Lowest level of a nonomino with hard, free and attractive walls

· A B ·
C D E F
G H I ·

In the union of these 9 unit squares, a particle has the energy ∫|∇ψ|² + ∮αψ², so that ∂ψ/∂n + αψ = 0 on the boundary. Here α = −0.5 along the top of C and the left of A; α = 0 (free, or Neumann) along the top of AB, the right of I and the right of B; and α = ∞ (hard, ψ = 0) on every other wall. Bound the lowest eigenvalue λ, in the continuum, and decide its sign. Then bound the probabilities of some well-occupied squares.

Bounds, including those on probabilities, are rounded outwards (lower ones down, upper ones up). Gaps and the probabilities' ranges come from the printed numbers.

Along a straight run of squares, the energy per unit probability is at least the lowest level of an interval with the same length and end coefficients.

direction | runs | length | α at the ends | level ≥
along x | AB | 2 | −0.5, 0 | −0.360
along x | CDEF | 4 | ∞, ∞ | 0.616
along x | GHI | 3 | 0, ∞ | 0.274
along y | ADH, BEI | 3 | 0, ∞ | 0.274
along y | CG | 2 | −0.5, ∞ | 0
along y | F | 1 | ∞, ∞ | 9.869

No square's two runs are cheaper than A's, so slicing gives λ ≥ −0.086.

From above, try a piecewise bilinear ψ with these corner values:

 · 11  6  5  ·
 0  6  5  0  0
 0  2  2  0  0
 0  0  0  0  ·

Summed over A to I, ∫|∇ψ|² = (124 + 124 + 136 + 76 + 96 + 0 + 16 + 24 + 16)/6 = 102 and ∫ψ² = (1822 + 634 + 208 + 544 + 156 + 0 + 16 + 48 + 16)/36 = 287/3. The integral of ψ² is 259/3 where α = −0.5. So λ ≤ 353/574 ≤ 0.6150.

Hersch's method gives each shared edge its own number p, and adds p∫ψ² over that edge to the energy on one side and −p∫ψ² on the other, which changes nothing in total. Each square then separates into intervals with these Robin coefficients at their ends (α at walls), and λ is at least the lowest square's level. The table gives each interval's two coefficients and its ground state, with rounded constants and coordinates measured within the square, and adds up the exact levels, each rounded down.

square | x ends: ground state | y ends: ground state | level ≥
A | (−0.5, 0.3): cosh(0.612(1−x) + 0.54) | (0.9, 0): cos(0.827(1−y)) | −0.375 + 0.684 = 0.309
B | (−0.3, 0): cosh(0.577(1−x)) | (0.8, 0): cos(0.791(1−y)) | −0.333 + 0.625 = 0.292
C | (∞, −0.9): sin(0.542x) | (1.1, −0.5): sin(0.204y + 0.18) | 0.294 + 0.041 = 0.335
D | (0.9, 0.3): cos(1.01x − 0.73) | (1.1, −0.9): sinh(0.862y + 1.1) | 1.027 − 0.743 = 0.284
E | (−0.3, 3.1): sin(0.968(1−x) + 0.30) | (0.8, −0.8): exp(0.8y) | 0.936 − 0.640 = 0.296
F | (−3.1, ∞): sinh(3.09(1−x)) | (∞, ∞): sin(πy) | −9.531 + 9.869 = 0.338
G | (∞, −0.7): sin(0.921x) | (∞, −1.1): sinh(0.553y) | 0.847 − 0.307 = 0.540
H | (0.7, 0.2): cos(0.889x − 0.67) | (∞, −1.1): sinh(0.553y) | 0.789 − 0.307 = 0.482
I | (−0.2, 0): cosh(0.463(1−x)) | (∞, −0.8): sin(0.759y) | −0.215 + 0.576 = 0.361

Hence λ ≥ 0.284, set by D. Subdividing tightens this. Each row below uses the optimal p on its grid for the lower bound, and Rayleigh–Ritz with piecewise biquadratic functions for the upper one. The best trial state's kinetic energy is 0.809. Graded parts grow as 1:3:5:… from both ends.

parts per side | numbers p | functions | lower | upper | gap/kinetic energy | time
1 | 11 | 33 | 0.306 | 0.458 | 19% | 7 ms
2 equal | 58 | 139 | 0.331 | 0.434 | 13% | 20 ms
4 graded | 260 | 567 | 0.366 | 0.412 | 5.7% | 50 ms
8 graded | 1096 | 2287 | 0.384 | 0.404 | 2.5% | 0.1 s
16 graded | 4496 | 9183 | 0.3924 | 0.4005 | 1.0% | 0.6 s

The attraction is too weak to pull λ below zero, which the printed certificate is the first to prove.

Add a potential ±v where the ground state has probability P. As a trial state it gives λ(±v) ≤ λ ± vP, so with λ ≤ 0.4005, Hersch's lower bounds on λ(+v) and λ(−v) confine P.

place | v | λ(+v) ≥ | λ(−v) ≥ | proved range of P | best trial state
A | 0.5 | 0.6233 | 0.1222 | 44.5% to 55.7% | 50.6%
B | 0.5 | 0.4987 | 0.2543 | 19.6% to 29.3% | 23.8%
D | 1 | 0.5049 | 0.2420 | 10.4% to 15.9% | 13.1%
E | 1 | 0.4459 | 0.3174 | 4.5% to 8.4% | 6.1%